First stop band for sound in a laminate of three layers

Longitudinal waves cross an infinite laminate of period 1, obeying −(p u′)′ = λ w u with λ = (2πν)². Its layers have thicknesses d = 0.3, 0.3 and 0.4, moduli p = 50, 2 and 1, and densities w = 1.5, 8 and 12. Bound the frequencies ν₁ and ν₂ at the edges of the first gap.

Bounds are rounded outwards (lower ones down, upper ones up). Percentages come from the printed numbers, and those after “at least” are rounded down.

The edges are the two lowest antiperiodic eigenvalues λⱼ = 1/xⱼ, and by Hadamard's theorem the period's transfer matrix has (2 + tr T)/4 = Π(1 − λxⱼ). A layer with r = d/p, m = wd and φ² = λrm multiplies (u, pu′) by [[cos φ, r sin φ/φ], [−λm sin φ/φ, cos φ]]. The running product T is a power series with exact rational coefficients, shown here cut short and rounded:

through layer | r | m | T₁₁ | T₁₂ | T₂₁ | T₂₂
1 | 0.006 | 0.45 | 1 − 0.00135λ + 3.0375×10⁻⁷λ² | 0.006 − 0.0000027λ | −0.45λ + 0.0002025λ² | 1 − 0.00135λ + 3.0375×10⁻⁷λ²
2 | 0.15 | 2.4 | 1 − 0.24885λ + 0.0097237λ² | 0.156 − 0.0102852λ | −2.85λ + 0.22844λ² | 1 − 0.19575λ + 0.0065138λ²
3 | 0.4 | 4.8 | 1 − 2.3489λ + 0.85840λ² | 0.556 − 0.36635λ | −7.65λ + 5.6949λ² | 1 − 1.9046λ + 0.63702λ²

The full, unrounded product has
(2 + tr T)/4 ≈ 1 − 1.06335 λ + 0.373854 λ² − 0.0524831 λ³ + 0.00394124 λ⁴ − 0.000183906 λ⁵ + …

The xⱼ are the Green's operator's eigenvalues, all positive, and Newton's identities give its traces sₙ = Σ xⱼⁿ:
s₁ = Σr Σm/4 = 0.556×7.65/4 = 1.06335
s₂ ≈ 1.06335 s₁ − 0.373854 × 2 ≈ 0.383005
s₃ ≈ 1.06335 s₂ − 0.373854 s₁ + 0.0524831 × 3 ≈ 0.167180
s₄ ≈ 1.06335 s₃ − 0.373854 s₂ + 0.0524831 s₁ − 0.00394124 × 4 ≈ 0.0746258
s₅ ≈ 1.06335 s₄ − 0.373854 s₃ + 0.0524831 s₂ − 0.00394124 s₁ + 0.000183906 × 5 ≈ 0.0336823

Since x₁ ≤ s₁, ν₁ ≥ 0.154 (Lyapunov, Krein). The ratio sₙ/sₙ₋₁ bounds x₁ from below, being a weighted mean of the xⱼ. Likewise the roots of (s₃ − xs₂)(s₅ − xs₄) = (s₄ − xs₃)² are Ritz values, and bound x₁ and x₂ from below. From these s₂ to s₅, x² − 0.67080x + 0.097957 ≈ 0, so x₁ ≥ 0.45596 and x₂ ≥ 0.214. Each leaves less of s₅ for the other: x₁⁵ + x₂⁵ ≤ s₅, with x₂ ≤ x₁, gives x₁ ≤ 0.50620 and x₂ ≤ 0.426. The exact traces confirm all four. Without rounding, in terms of ν = 1/(2π√x), and ending at other traces, against a true gap of about 0.02665 (uncertified, from the roots of 2 + tr T):

last trace | ν₁ | ν₂ | share of the gap proved
1 | ≥ 0.154 | ≥ 0.218 | none
2 | [0.202, 0.266] | ≥ 0.240 | none
3 | [0.214, 0.241] | ≥ 0.240 | none
4 | [0.220, 0.238] | [0.242, 0.747] | 15.0%
5 | [0.223, 0.236] | [0.243, 0.344] | 26.3%
6 | [0.2281, 0.2319] | [0.250, 0.267] | 67.9%
7 | [0.22971, 0.23019] | [0.2553, 0.2578] | 94.2%
8 | [0.229908, 0.229956] | [0.25641, 0.25672] | 99.3%
9 | [0.2299276, 0.2299324] | [0.256558, 0.256597] | 99.9%

Nine traces take 20 ms and forbid 0.2299324 < ν < 0.256558, a band 11% as wide as its central frequency. By their upper bounds, the two edges supply at least 45% and 36% of s₁, and 65% and 34% of s₃. The travel time is Σ√(rm) ≈ 0.0520 + 0.600 + 1.39, so Bragg's condition gives ν ≈ 0.245, inside the gap.